A renormalized lower bound for the spin-½ XXZ chain with a three-spin term

Each site n ∈ ℤ has a spin Sₙ of length ½ (ħ = 1), and

H = Σₙ [SˣₙSˣₙ₊₁ + SʸₙSʸₙ₊₁ + 0.5 SᶻₙSᶻₙ₊₁ + 3 (SˣₙSᶻₙ₊₁Sˣₙ₊₂ + SʸₙSᶻₙ₊₁Sʸₙ₊₂)].

Bound the ground-state energy per site, e, by consistent marginals that a matrix-product tensor compresses.

Bounds are rounded outwards (lower ones down, upper ones up). Gaps come from the printed numbers.

Turning every second spin by π about z makes the summand −SˣₙSˣₙ₊₁ − SʸₙSʸₙ₊₁ + 0.5 SᶻₙSᶻₙ₊₁ + 3 (SˣₙSᶻₙ₊₁Sˣₙ₊₂ + SʸₙSᶻₙ₊₁Sʸₙ₊₂), and all below is in that frame. Take the matrix-product state with A(↑) = [[−3, 2], [−2, 0]] and A(↓) = [[5, 2], [−2, 2]]. On the entries 11, 12, 22 of a symmetric M, its transfer map M → ΣAMAᵀ is [[34, 8, 8], [−4, 2, 4], [8, −8, 4]], with leading eigenvalue 35.51. Contracting with the left and right fixed points [[0.784, 0.068], [0.068, 0.216]] and [[0.784, −0.068], [−0.068, 0.216]] (shown rounded) gives ⟨SˣₙSˣₙ₊₁⟩ = 0.1646, ⟨SʸₙSʸₙ₊₁⟩ = 0.1160, ⟨SᶻₙSᶻₙ₊₁⟩ = −0.0595, ⟨SˣₙSᶻₙ₊₁Sˣₙ₊₂⟩ = −0.0435 and ⟨SʸₙSᶻₙ₊₁Sʸₙ₊₂⟩ = −0.0163, so e ≤ −0.489. Bond dimension χ = 48 gives e ≤ −0.543. The best product state found has −0.319, which puts the correlation energy at about 0.224. Gaps to −0.543, in brackets below, are fractions of that.

Minimizing the energy over density matrices of a window whose left and right marginals agree gives e ≥ −0.87501 on 3 sites (148%), −0.75001 on 4 (92%), −0.622 on 5 (35%), −0.606 on 6 (28%), −0.602 on 7 (26%) and −0.574 on 8 (14%), the last in 13 s.

Beyond six sites, keep only ω = (1⊗W⊗1)ρ(1⊗W⊗1)ᵀ, of side 4χ², where W sends the inner spins to the product of their matrices: ↑↑ → [[5, −6], [6, −4]], ↑↓ → [[−19, −2], [−10, −4]], ↓↑ → [[−19, 10], [2, −4]], ↓↓ → [[21, 14], [−14, 0]], and so on. If R and L multiply in one more spin's matrix on the right and on the left, the next length's ω′ ⪰ 0 has tr_right ω′ = (1⊗R)ω(1⊗R)ᵀ and tr_left ω′ = (L⊗1)ω(L⊗1)ᵀ. The state is also averaged over the rotation by π about z, which the six-site ρ must respect. The true state meets all these conditions whatever the tensor, so each entry below is a lower bound on e. A column ends when it stalls, closes the gap or grows costly.

sites | side of ρ | the tensor above | a χ = 3 tensor with energy −0.501 | a χ = 4 tensor with energy −0.518
8 | 256 | −0.592 (22%), 0.08 s | −0.581 (17%), 0.3 s | −0.577 (15%), 3 s
12 | 4096 | −0.592 (22%), 0.2 s | −0.579 (16%), 0.9 s | −0.568 (11%), 11 s
16 | 65536 | not run | −0.579 (16%), 2 s | −0.566 (10%), 21 s
24 | 2²⁴ | not run | not run | −0.566 (10%), 45 s

Compression leaves a gap of 0.023 at best in this table, 1.3 times smaller than the 0.031 of eight full sites. A random χ = 2 tensor gives −0.603 (27%) on 12 sites. Altogether −0.566 ≤ e ≤ −0.543. The lower bound comes from the table's entry for 24 sites and χ = 4, and the upper from the state with χ = 48, by separate certificates that are not printed.

uncertified mean, in the turned frame | optimum on 24 sites, χ = 4 | a trial state of large χ
SˣₙSˣₙ₊₁ | 0.0638 | 0.0703
SʸₙSʸₙ₊₁ | 0.0620 | 0.0689
SᶻₙSᶻₙ₊₁ | −0.0225 | −0.0268
SˣₙSᶻₙ₊₁Sˣₙ₊₂ | −0.0686 | −0.0694
SʸₙSᶻₙ₊₁Sʸₙ₊₂ | −0.0741 | −0.0607